Two-dimensional H₂⁺ at a bond length of 1.5, odd in z: a lower bound from the local energy, built term by term

An electron moves in the xz plane around two fixed nuclei on the z axis: A, of charge 1, at z = −0.75, and B, of charge 1, at z = 0.75. Its distances are a from A and b from B. E is the lowest level that is odd in z. In atomic units, without the constant Coulomb energy between A and B,
  H = −∇²/2 + V, with V = −1/a − 1/b.
A large variational calculation gives E ≈ −2.31016 (computed), and the continuum for this symmetry starts at 0. The task is to prove a lower bound without a basis set.

Use the elliptic coordinates λ = 2(a + b)/3 and μ = 2(a − b)/3, and let p = λ² − μ², so that λ ≥ 1, −1 ≤ μ ≤ 1 and V = −8λ/(3p). The lowest state is unique and has no nodes beyond those that its symmetry forces, so it is χ times a function of λ and μ that is even in μ, where χ = z. As ∇²χ = 0, ∇²(χf) = χΔf, where Δf = ∇²f + 2∇χ·∇f/χ. Then
  |∇λ|² = 16(λ² − 1)/(9p), |∇μ|² = 16(1 − μ²)/(9p), ∇λ·∇μ = 0, Δλ = 16λ/(3p) − 32/(9λp), Δμ = 32/(9μp) − 16μ/(3p).

The local energy of φ = χ exp(−S) is
  W = Hφ/φ = V + ΔS/2 − |∇S|²/2.
For any state ψ of this form, integration by parts gives ⟨ψ|H − W|ψ⟩ = ∫|∇ψ − ψ∇φ/φ|²/2 ≥ 0, so E ≥ inf W (Barta's inequality). Here S must be finite inside the region. It may have cusps, but no kink across a line, which would add a delta function to W. W is concave in the coefficients of S, so optimizing them is a convex problem with one constraint for each configuration, and only a few constraints are active. Adding a multiple of f to S changes W at the rate Δf/2 − ∇S·∇f. It can raise the best bound by at most its coefficient times the sum of these rates, weighted by the active constraints' Lagrange multipliers. Limits are for ε → 0⁺. Where W diverges, the constraint is that its leading coefficient is not negative, and the rates are those of that coefficient. The rates use the printed coefficients. Multipliers and optimized values are only computed. The multipliers add up to 1, apart from those where W diverges, and negligible ones are left out. “Proved” means that W ≥ the bound, with its denominators cleared, was verified rigorously for all configurations by Bernstein subdivision. Proved bounds are rounded down, and the gaps and their percentages come from the bounds and E as printed.

Start with S = αλ, for which
  W = −16α/(9λp) − 8α²(λ² − 1)/(9p) + 8(α − 1)λ/(3p).
With α = 3, E ≥ −8 is proved, which leaves a gap of 5.7 to the computed E.
At the optimum, the active constraints are:
  (1) λ = 1/ε + 1, μ = 0 (far away, in the midplane): W → −8α²/9, multiplier 1
  (2) λ = 1 + ε, μ = 1 (at B): εW → 4α/9 − 4/3, multiplier 12

Each new term comes from a scan of simple ones, with constants sized from the variational wave function. Every candidate in turn is added, with all the coefficients roughly optimized, and one is picked by how much of the gap it closes, with a penalty for a long Δf. The other candidates shown are sampled afterwards, favouring those that gain, but leaving out any that beat it or nearly tie. Pairs of the candidates shown are tried too, though some may be skipped. A pair is kept only if it looks clearly better than those tried that include the term picked and have no tiny coefficient. The search also tries dropping a term that it added earlier, or changing any constant in it. These tries are reported only when they are adopted.

Round 1. About 35 candidates are tried for a term βf, including these:
  f = ln(2 − μ²), Δf = (32(4μ² − 3)/(2 − μ²) + 64(μ⁴ − μ²)/(2 − μ²)²)/(9p).
  f = λ/(1 + λ), Δf = −16(2 − 2λ − λ²)/(9λ(1 + λ)²(λ² − μ²)).
  f = λμ², Δf = 16(6λ − 2μ²/λ − 5λμ²)/(9p).
  f = μ², Δf = 32(3 − 4μ²)/(9p).
  f = μ⁴, Δf = 64(5μ² − 6μ⁴)/(9p).
  f = ln(0.5 + λ + μ) + ln(0.5 + λ − μ), Δf = (−32/(λ(0.5 + λ + μ)) + 32/(μ(0.5 + λ + μ)) + 48(λ − μ)/(0.5 + λ + μ) + 16(μ² − λ²)/(0.5 + λ + μ)² − 32/(λ(0.5 + λ − μ)) − 32/(μ(0.5 + λ − μ)) + 48(λ + μ)/(0.5 + λ − μ) + 16(μ² − λ²)/(0.5 + λ − μ)²)/(9p).
  f = ln(5 + λ + μ) + ln(5 + λ − μ), Δf = (−32/(λ(5 + λ + μ)) + 32/(μ(5 + λ + μ)) + 48(λ − μ)/(5 + λ + μ) + 16(μ² − λ²)/(5 + λ + μ)² − 32/(λ(5 + λ − μ)) − 32/(μ(5 + λ − μ)) + 48(λ + μ)/(5 + λ − μ) + 16(μ² − λ²)/(5 + λ − μ)²)/(9p).
With all the coefficients optimized again:
  f | rates at (1), (2) | weighted sum | best β | bound
  ln(2 − μ²) | 0, 0.89 | 11 | 0.50 | −4.3
  λ/(1 + λ) | 0, 0.11 | 1.3 | 3.6 | −4.0
  λμ² | 0, −0.44 | −5.3 | −0.62 | −5.1
  μ² | 0, −0.89 | −11 | −0.47 | −3.9
  μ⁴ | 0, −1.8 | −22 | −0.23 | −4.5
  ln(0.5 + λ + μ) + ln(0.5 + λ − μ) | 0, 1.8 | 22 | 0.46 | −2.9
  ln(5 + λ + μ) + ln(5 + λ − μ) | 0, 0.18 | 2.2 | 11 | −2.5
Keep ln(5 + λ + μ) + ln(5 + λ − μ), so that S = αλ + β(ln(5 + λ + μ) + ln(5 + λ − μ)).
With β = 11 and α = −1.37, E ≥ −2.507 is proved, which leaves a gap of 0.20.
At the optimum, the active constraints are:
  (1) λ = 1.5, μ = 1 (on the axis, 0.38 from B): multiplier 0.7
  (2) λ = 1, μ = 0.86 (between A and B, 0.11 from B): multiplier 0.3
Constraint (1) lies on μ = 1, where
  W = −16β/(9λ(4 + λ)(λ² − 1)) + 8β/(9(4 + λ)(λ² − 1)) + 8βλ/(3(4 + λ)(λ² − 1)) − 8β/(9(4 + λ)²) − 16β/(9λ(6 + λ)(λ² − 1)) − 8β/(9(6 + λ)(λ² − 1)) + 8βλ/(3(6 + λ)(λ² − 1)) − 8β/(9(6 + λ)²) − 16α/(9λ(λ² − 1)) + 8(α − 1)λ/(3(λ² − 1)) − 8(α + β/(4 + λ) + β/(6 + λ))²/9.

Round 2. About 30 candidates are tried for a term γf, including these:
  f = ln(1.1 − μ²), Δf = (32(4μ² − 3)/(1.1 − μ²) + 64(μ⁴ − μ²)/(1.1 − μ²)²)/(9p).
  f = ln(0.5 + λ² − μ²), Δf = (64(λ² − μ² − λ⁴ + μ⁴)/(0.5 + λ² − μ²)² − 64(3 − 2λ² − 2μ²)/(0.5 + λ² − μ²))/(9p).
  f = ln(1.3 − μ²), Δf = (32(4μ² − 3)/(1.3 − μ²) + 64(μ⁴ − μ²)/(1.3 − μ²)²)/(9p).
  f = ln(0.5 + λ + μ) + ln(0.5 + λ − μ).
  f = λμ².
  f = μ²/λ, Δf = 16(2/λ − 3μ²/λ)/(3p).
  f = 1/λ², Δf = −32/(9λ⁴p).
With all the coefficients optimized again:
  f | rates at (1), (2) | weighted sum | best γ | bound
  ln(1.1 − μ²) | 14.2, −25.6 | 2.3 | no gain (meaning under about 1% of what is left to gain)
  ln(0.5 + λ² − μ²) | −3.3, 1.9 | −1.7 | −0.016 | −2.480
  ln(1.3 − μ²) | 4.74, −11.8 | −0.22 | no gain
  ln(0.5 + λ + μ) + ln(0.5 + λ − μ) | −2.5, 4.4 | −0.43 | −0.044 | −2.487
  λμ² | −3.6, 4.4 | −1.2 | −0.062 | −2.457
  μ²/λ | 0.234, −0.600 | −0.016 | no gain
  1/λ² | 1.9, −6.8 | −0.71 | −0.036 | −2.489
Keep λμ², so that S = αλ + β(ln(5 + λ + μ) + ln(5 + λ − μ)) + γλμ².
With γ = −0.06, β = 9 and α = −0.63, E ≥ −2.459 is proved, which leaves a gap of 0.15.
At the optimum, the active constraints are:
  (1) λ = 1.69, μ = 0.95 (0.56 from B): multiplier 0.67
  (2) λ = 1, μ = 0.86 (between A and B, 0.11 from B): multiplier 0.33
Constraint (2) lies on λ = 1, where
  W = 16γ/9 + 8(α + 4γ − 3)/(9(1 − μ²)) − 40γμ²/(9(1 − μ²)) + 16β/(9μ(1 − μ²)(6 + μ)) + 8β/(9(1 − μ²)(6 + μ)) − 8βμ/(3(1 − μ²)(6 + μ)) − 16β/(9μ(1 − μ²)(6 − μ)) + 8β/(9(1 − μ²)(6 − μ)) + 8βμ/(3(1 − μ²)(6 − μ)) − 8β/(9(6 + μ)²) − 8β/(9(6 − μ)²) − 8(2γμ + β/(6 + μ) − β/(6 − μ))²/9.

Round 3. About 30 candidates are tried for a term δf, including these:
  f = ln(λ), Δf = 16(2 − 1/λ²)/(9p).
  f = μ²/λ.
  f = μ⁴/λ², Δf = 32(10μ²/λ² − μ⁴/λ⁴ − 12μ⁴/λ²)/(9p).
  f = μ²/(5 + λ), Δf = (32(3 − 4μ²)/(5 + λ) + 32μ²/(λ(5 + λ)²) − 48λμ²/(5 + λ)² + 32μ²(λ² − 1)/(5 + λ)³)/(9p).
  f = μ²/(0.5 + μ²), Δf = −64(2μ² − 1)/(3(1 + 2μ²)³(λ² − μ²)).
  f = μ²/(2 + μ²), Δf = −64(3μ² − 2)/(3(2 + μ²)³(λ² − μ²)).
  f = 1/λ².
With all the coefficients optimized again:
  f | rates at (1), (2) | weighted sum | best δ | bound
  ln(λ) | −1.3, 3.4 | 0.25 | 0.33 | −2.411
  μ²/λ | 0.59, −0.58 | 0.20 | 0.038 | −2.453
  μ⁴/λ² | 0.91, 4.4 | 2.1 | 0.019 | −2.424
  μ²/(5 + λ) | −0.029, 0.25 | 0.063 | 0.48 | −2.441
  μ²/(0.5 + μ²) | −0.17, −0.75 | −0.36 | −0.023 | −2.449
  μ²/(2 + μ²) | −0.13, 0.0059 | −0.085 | −0.14 | −2.450
  1/λ² | 1.3, −6.8 | −1.4 | −0.084 | −2.376
Keep 1/λ², so that S = αλ + β(ln(5 + λ + μ) + ln(5 + λ − μ)) + γλμ² + δ/λ².
With δ = −0.084, γ = −0.09, β = 7.4 and α = −0.21, E ≥ −2.378 is proved, which leaves a gap of 0.068.
At the optimum, the active constraints are:
  (1) λ = 1.46, μ = 0.84 (0.47 from B): multiplier 0.77
  (2) λ = 1.03, μ = 0.93 (0.075 from B): multiplier 0.23

Round 4. About 30 candidates are tried for a term ηf, including these:
  f = μ⁴/λ².
  f = μ²/(2 + μ²).
  f = μ²/λ.
  f = ln(λ² + μ²), Δf = 64(1 + λ² + μ²)/(9(λ² + μ²)²).
  f = ln(1 + λ + μ) + ln(1 + λ − μ), Δf = (−32/(λ(1 + λ + μ)) + 32/(μ(1 + λ + μ)) + 48(λ − μ)/(1 + λ + μ) + 16(μ² − λ²)/(1 + λ + μ)² − 32/(λ(1 + λ − μ)) − 32/(μ(1 + λ − μ)) + 48(λ + μ)/(1 + λ − μ) + 16(μ² − λ²)/(1 + λ − μ)²)/(9p).
With all the coefficients optimized again:
  f | rates at (1), (2) | weighted sum | best η | bound
  μ⁴/λ² | 1.66, −4.95 | 0.14 | no gain
  μ²/(2 + μ²) | 0.044, −1.1 | −0.22 | −0.15 | −2.347
  μ²/λ | 1.1, −5.5 | −0.42 | −0.086 | −2.355
  ln(λ² + μ²) | −1.3, 2.1 | −0.52 | −0.071 | −2.343
  ln(1 + λ + μ) + ln(1 + λ − μ) | −1.47, 5.28 | 0.083 | 0.18 | −2.371
Some of their pairs, including the one that looked best, as ηf + ζg:
  f | g | best η, ζ | bound
  μ²/(2 + μ²) | μ²/λ | −0.12, −0.051 | −2.337
  μ²/(2 + μ²) | ln(λ² + μ²) | −0.091, −0.030 | −2.342
  μ⁴/λ² | μ²/λ | 0.016, −0.10 | −2.332
  μ²/λ | ln(λ² + μ²) | −0.025, −0.064 | −2.342
Keep μ⁴/λ² and μ²/λ, so that S = αλ + β(ln(5 + λ + μ) + ln(5 + λ − μ)) + γλμ² + δ/λ² + ημ⁴/λ² + ζμ²/λ.
With ζ = −0.1, η = 0.016, δ = −0.09, γ = −0.083, β = 5.29 and α = 0.424, E ≥ −2.333 is proved, which leaves a gap of 0.023.
At the optimum, the active constraints are:
  (1) λ = 1.7, μ = 0.84 (0.65 from B): multiplier 0.54
  (2) λ = 1.09, μ = 0.97 (0.090 from B): multiplier 0.26
  (3) λ = 1, μ = 0.6 (between A and B, 0.30 from B): multiplier 0.2

Round 5. About 16 candidates are tried for a term κf, including these:
  f = 1/(4 + μ) + 1/(4 − μ), Δf = 256(21μ² − 16)/(3(λ² − μ²)(μ² − 16)³).
  f = μ⁴.
  f = μ²/(2 + μ²).
  f = μ².
  f = μ²/(1 + λ), Δf = (32(3 − 4μ²)/(1 + λ) + 32μ²/(λ(1 + λ)²) − 48λμ²/(1 + λ)² + 32μ²(λ² − 1)/(1 + λ)³)/(9p).
  f = ln(0.5 + λ² − μ²).
With all the coefficients optimized again:
  f | rates at (1), (2), (3) | weighted sum | best κ | bound
  1/(4 + μ) + 1/(4 − μ) | 0.014, −0.17, 0.17 | −0.0026 | −1.9 | −2.3304
  μ⁴ | 1.18, −7.82, 6.27 | −0.14 | no gain
  μ²/(2 + μ²) | 0.0288, −1.28, 1.46 | −0.025 | −0.030 | −2.3316
  μ² | 0.355, −5.01, 5.15 | −0.081 | −0.10 | −2.3285
  μ²/(1 + λ) | 0.334, −2.69, 2.45 | −0.029 | −0.25 | −2.3280
  ln(0.5 + λ² − μ²) | −2.77, 7.20, −3.07 | −0.24 | −0.0071 | −2.3316
Some of their pairs, including the one that looked best, as κf + νg:
  f | g | best κ, ν | bound
  μ²/(2 + μ²) | μ²/(1 + λ) | −0.035, −0.30 | −2.3278
  μ²/(1 + λ) | ln(0.5 + λ² − μ²) | −0.34, 0.0031 | −2.3277
  μ² | ln(0.5 + λ² − μ²) | −0.13, 0.0024 | −2.3284
  1/(4 + μ) + 1/(4 − μ) | μ⁴ | −5.0, 0.027 | −2.3253
Keep 1/(4 + μ) + 1/(4 − μ) and μ⁴, so that S = αλ + β(ln(5 + λ + μ) + ln(5 + λ − μ)) + γλμ² + δ/λ² + ημ⁴/λ² + ζμ²/λ + κ(1/(4 + μ) + 1/(4 − μ)) + νμ⁴.
With ν = 0.027, κ = −5, ζ = 0.008, η = 0.001, δ = −0.113, γ = −0.0374, β = 5.29 and α = 0.4106, E ≥ −2.3258 is proved, which leaves a gap of 0.016.
The search went further, but those steps are left out, as each gained little or was not proved.

In all, S = 0.4106λ + 5.29(ln(5 + λ + μ) + ln(5 + λ − μ)) − 0.0374λμ² − 0.113/λ² + 0.001μ⁴/λ² + 0.008μ²/λ − 5(1/(4 + μ) + 1/(4 − μ)) + 0.027μ⁴
gives E ≥ −2.3258. The gap is 0.27% of the first one, and 0.68% of the binding energy. Optimized, all the terms give −2.3253, and leaving out one that was added earlier would give:
  without ln(5 + λ + μ) + ln(5 + λ − μ): −2.59
  without λμ²: −2.331
  without 1/λ²: −2.375
  without μ⁴/λ²: −2.3256
  without μ²/λ: −2.3254
  without 1/(4 + μ) + 1/(4 − μ): −2.332